Borromean windows of AAAAB and its parts, in soft-core wells

Particles move in the three-dimensional continuum at zero total momentum, with H = Σkᵢpᵢ² + gΣxᵢⱼ v(rᵢⱼ), p = −i∇ and v(r) = 1.5 exp(−(r/0.7)²) − exp(−r²). Here k = ħ²/2m is 1 for A and 1/10 for B, and x is 0 for AA and 1 for AB. Like particles are bosons. For AAB, AAAB and AAAAB, numbered as written, bound the critical g above which H has negative spectrum. Which can be bound while none of their parts is?

Bounds are rounded outwards (lower ones down, upper ones up). The table's ratios come from the printed bounds, and are also rounded outwards.

Counting nodes at zero energy shows that p² + gv first binds at g₀ ∈ [7.2314, 7.2315]. So a pair binds at g₀(kᵢ + kⱼ)/x, which is in [7.954, 7.955] for AB.
If the kinetic energy T is at least Σaᵢⱼpᵢⱼ², with each pᵢⱼ conjugate to rᵢⱼ, then H ≥ 0 for g ≤ g₀ min(a/x). The naive shares (kᵢ + kⱼ)/(number of bodies − 1) drop each pair's overall motion, and Hall and Post's (kᵢ + kⱼ)(mᵢ + mⱼ)/Σm do not. Better still, take a simplex with squared edges Dᵢⱼ, put (Dⱼₗ − Dᵢₗ)/2Dᵢⱼ of each spectator's pₗ into pᵢⱼ, match T whenever pᵢ = −pⱼ and the rest vanish, and tune D until a is nearly proportional to x. Shares and their equations are exact rationals, used unrounded, and decimals of a/x are rounded down. In the other direction, a trial state has negative energy above g = ⟨T⟩/⟨−Σxv⟩.

AAB. For AB, the naive a/x = 11/20 gives 3.977, and Hall and Post's 1.008 gives 7.289. Edges D₁₂ = 61 and D₁₃ = 32 give p₁₂ = (p₁ − p₂)/2 and p₁₃ = (p₁ − p₃)/2 − (29/64)p₂. Matching needs
a₁₂ + 1.8169 a₁₃ ≈ 2
(1/4) a₁₂ + 1.0022 a₁₃ ≈ 1.1
so T ≈ 0.01060 p₁₂² + 1.095 (p₁₃² + p₂₃²). Now a/x ≥ 1.094, and nothing binds up to 7.911.

AAAB. For AB, the naive a/x = 11/30 gives 2.651, and Hall and Post's 0.9307 gives 6.730. Edges D₁₂ = 63 and D₁₄ = 33 give p₁₂ = (p₁ − p₂)/2 and p₁₄ = (p₁ − p₄)/2 − (5/11)(p₂ + p₃). Matching needs
(3/2) a₁₂ + (441/242) a₁₄ = 2
(1/2) a₁₂ + (243/242) a₁₄ = 11/10
so T = (1/160) (p₁₂² + p₁₃² + p₂₃²) + (1573/1440) (p₁₄² + p₂₄² + p₃₄²). Now a/x ≥ 1.092, and nothing binds up to 7.896.

AAAAB. For AB, the naive a/x = 11/40 gives 1.988, and Hall and Post's 0.8642 gives 6.249. Edges D₁₂ = 65 and D₁₅ = 34 give p₁₂ = (p₁ − p₂)/2 and p₁₅ = (p₁ − p₅)/2 − (31/68)(p₂ + p₃ + p₄). Matching needs
2 a₁₂ + 1.8274 a₁₅ ≈ 2
(3/4) a₁₂ + 1.0058 a₁₅ ≈ 1.1
so T ≈ 0.002361 (p₁₂² + p₁₃² + p₁₄² + p₂₃² + p₂₄² + p₃₄²) + 1.092 (p₁₅² + p₂₅² + p₃₅² + p₄₅²). Now a/x ≥ 1.091, and nothing binds up to 7.889.

Sums of correlated Gaussians (their number and time in brackets) give upper bounds. A cluster also has negative spectrum once any part of it does, which gives the better upper bound 7.955 for AAB (from AB), 7.955 for AAAB (from AB) and 7.955 for AAAAB (from AB). The last column is the critical g relative to the g at which one of the cluster's pairs first binds, so it is at most 1.
cluster | critical g ≥ | ≤, small basis | ≤, large basis | ratio
AAB | 7.911 | 7.995 (8, 0.2 s) | 7.962 (32, 1.3 s) | [0.994, 1.000]
AAAB | 7.896 | 8.035 (6, 0.2 s) | 7.969 (28, 1.9 s) | [0.992, 1.000]
AAAAB | 7.889 | 8.503 (6, 1.2 s) | 7.970 (28, 30 s) | [0.991, 1.000]
For AAB no window below the pair's 7.954 is proved. For AAAB no window below the pair's 7.954 is proved. For AAAAB no window below the pair's 7.954 is proved.